Three lower bounds compared for a well between two plateaus

(a) A particle on the line has H = −d²/dx² + V with V = 4 tanh³x + 12 tanh²x − (1/4) tanh x (ħ²/2m = 1). E₀ is its lowest energy. Bound E₀ by a solvable potential, by a factorization and by Temple's inequality.
(b) As in (a), with V = 4 tanh³x + 20 tanh²x − (1/4) tanh x.

Bounds are rounded outwards (lower ones down, upper ones up), and energy variances are rounded up. Gaps, percentages and ratios of misses come from the rounded numbers as printed.

(a) Put t = tanh x ∈ (−1, 1), so that t′ = 1 − t² and V = 4t³ + 12t² − t/4, which tends to 33/4 on the left and 63/4 on the right.

The Rosen–Morse potential V₀ = 35t²/4 + 5t/6 has levels eₙ = 35/4 − (5/2 − n)² − (25/144)/(5/2 − n)² while 5/2 − n > √15/6, and a continuum from 95/12. Since
  V − V₀ + 1/8 = 4t³ + 13t²/4 − 13t/12 + 1/8 = (t − 1/6)²(4t + 1121/276) + (12/23)(t + 11/72)² ≥ 0
min–max gives E₀ ≥ 89/36 − 1/8 = 169/72.

For real W(x), integrating ‖ψ′ + Wψ‖² by parts gives H = A†A + U, with A = d/dx + W and U = V + W′ − W². As A†A ≥ 0, E₀ ≥ inf U, and a number lies under U if the difference can be written with no negative term. With W = bt² + at, U = −b²t⁴ + (−2ab − 2b + 4)t³ + (−a² − a + 12)t² + (2b − 1/4)t + a, and inf U is largest near a = 2.80 and b = 0.446. For W = t²/2 + 17t/6,
  W′ = −t³ − 17t²/6 + t + 17/6 and W² = t⁴/4 + 17t³/6 + 289t²/36
  U = −t⁴/4 + t³/6 + 41t²/36 + 3t/4 + 17/6
  U − 43/16 = −t⁴/4 + t³/6 + 41t²/36 + 3t/4 + 7/48 = (t + 1/3)²[(t + 1)(7/12 − t/4) + 35/153] + (9/68)(t + 35/54)² ≥ 0
so E₀ ≥ 43/16 > 2.687.

Let E₁ be the bottom of the rest of the spectrum. The Rosen–Morse potential V₀ = 165t²/16 + 11t/8 has levels eₙ = 165/16 − (11/4 − n)² − (121/256)/(11/4 − n)² while 11/4 − n > √11/4, and a continuum from 143/16. Since
  V − V₀ + 11/16 = 4t³ + 27t²/16 − 13t/8 + 11/16 = (t + 1)[4(t − 37/128)² + 1447/4096] ≥ 0
min–max gives E₁ ≥ 5563/784 − 11/16 = 314/49 > 19/3. If E₁ ≥ ρ, then (H − E₀)(H − ρ) ≥ 0, so a state of mean energy η < ρ and variance σ² gives Temple's bounds η − σ²/(ρ − η) ≤ E₀ ≤ η.

For ψ = φ = e^(−x/4) sech³x, (H − 47/16)ψ = (4t³ − 7t/4)φ. Averaging over the normalized φ², (n + 6)⟨tⁿ⁺¹⟩ = n⟨tⁿ⁻¹⟩ − (1/2)⟨tⁿ⟩, so ⟨t⟩ = −1/12, ⟨t²⟩ = 25/168, ⟨t³⟩ = −27/896, ⟨t⁴⟩ = 827/16128 and ⟨t⁶⟩ = 1031/43008. Then
  (ψ, (H − 47/16)ψ) = ⟨4t³ − 7t/4⟩ = −27/224 + 7/48 = 17/672
  ‖(H − 47/16)ψ‖² = ⟨16t⁶ − 14t⁴ + 49t²/16⟩ = 1031/2688 − 827/1152 + 175/384 = 979/8064
so η = 47/16 + 17/672 = 1991/672 and σ² = 979/8064 − (17/672)² < 0.121. Thus E₀ ≥ 1991/672 − 0.121/(19/3 − 1991/672) > 2.926.

So 2.926 ≤ E₀ ≤ 2.963, a gap of 1.3% of the zero-point energy (2.95). Numerically (uncertified) E₀ ≈ 2.9524. On the same scale the lower bounds 2.347, 2.687 and 2.926 miss it by 21%, 9.0% and 0.89%, and the upper by 0.36%. Here Temple's inequality comes 0.2654/0.0264 ≈ 10 times closer than the factorization.

(b) Put t = tanh x ∈ (−1, 1), so that t′ = 1 − t² and V = 4t³ + 20t² − t/4, which tends to 65/4 on the left and 95/4 on the right.

The Rosen–Morse potential V₀ = 154t²/9 + 11t/15 has levels eₙ = 154/9 − (11/3 − n)² − (121/900)/(11/3 − n)² while 11/3 − n > √330/30, and a continuum from 737/45. Since
  V − V₀ + 2/15 = 4t³ + 26t²/9 − 59t/60 + 2/15 = (t + 1)[4(t − 5/36)² + 41/810] + 1/180 ≥ 0
min–max gives E₀ ≥ 1097/300 − 2/15 = 1057/300.

With W = bt² + at, U = −b²t⁴ + (−2ab − 2b + 4)t³ + (−a² − a + 20)t² + (2b − 1/4)t + a, and inf U is largest near a = 3.88 and b = 0.354. For W = 3t²/8 + 31t/8,
  W′ = −3t³/4 − 31t²/8 + 3t/4 + 31/8 and W² = 9t⁴/64 + 93t³/32 + 961t²/64
  U = −9t⁴/64 + 11t³/32 + 71t²/64 + t/2 + 31/8
  U − 19/5 = −9t⁴/64 + 11t³/32 + 71t²/64 + t/2 + 3/40 = (t + 1/3)²[(t + 1)(37/64 − 9t/64) + 43/444] + (375/2368)(t + 1/225)² ≥ 0
so E₀ ≥ 19/5 = 3.8.

The Rosen–Morse potential V₀ = 20t² + 8t/3 has levels eₙ = 20 − (4 − n)² − (16/9)/(4 − n)² while 4 − n > 2√3/3, and a continuum from 52/3. Since
  V − V₀ + 9/8 = 4t³ − 35t/12 + 9/8 = 4(t − 1/2)²(t + 1) + (t/12 + 1/8) ≥ 0
min–max gives E₁ ≥ 875/81 − 9/8 = 6271/648 > 19/2.

For ψ = φ = e^(−x/8) sech⁴x, (H − 255/64)ψ = (4t³ − 5t/4)φ. Averaging over the normalized φ², (n + 8)⟨tⁿ⁺¹⟩ = n⟨tⁿ⁻¹⟩ − (1/4)⟨tⁿ⟩, so ⟨t⟩ = −1/32, ⟨t²⟩ = 43/384, ⟨t³⟩ = −139/15360, ⟨t⁴⟩ = 1889/61440 and ⟨t⁶⟩ = 9355/786432. Then
  (ψ, (H − 255/64)ψ) = ⟨4t³ − 5t/4⟩ = −139/3840 + 5/128 = 11/3840
  ‖(H − 255/64)ψ‖² = ⟨16t⁶ − 10t⁴ + 25t²/16⟩ = 9355/49152 − 1889/6144 + 1075/6144 = 2843/49152
so η = 255/64 + 11/3840 = 15311/3840 and σ² = 2843/49152 − (11/3840)² < 0.0579. Thus E₀ ≥ 15311/3840 − 0.0579/(19/2 − 15311/3840) > 3.9767.

So 3.9767 ≤ E₀ ≤ 3.9873, a gap of 0.27% of the zero-point energy (3.98). Numerically (uncertified) E₀ ≈ 3.98409. On the same scale the lower bounds 3.5233, 3.8000 and 3.9767 miss it by 12%, 4.6% and 0.19%, and the upper by 0.081%. Here Temple's inequality comes 0.18409/0.00739 ≈ 25 times closer than the factorization.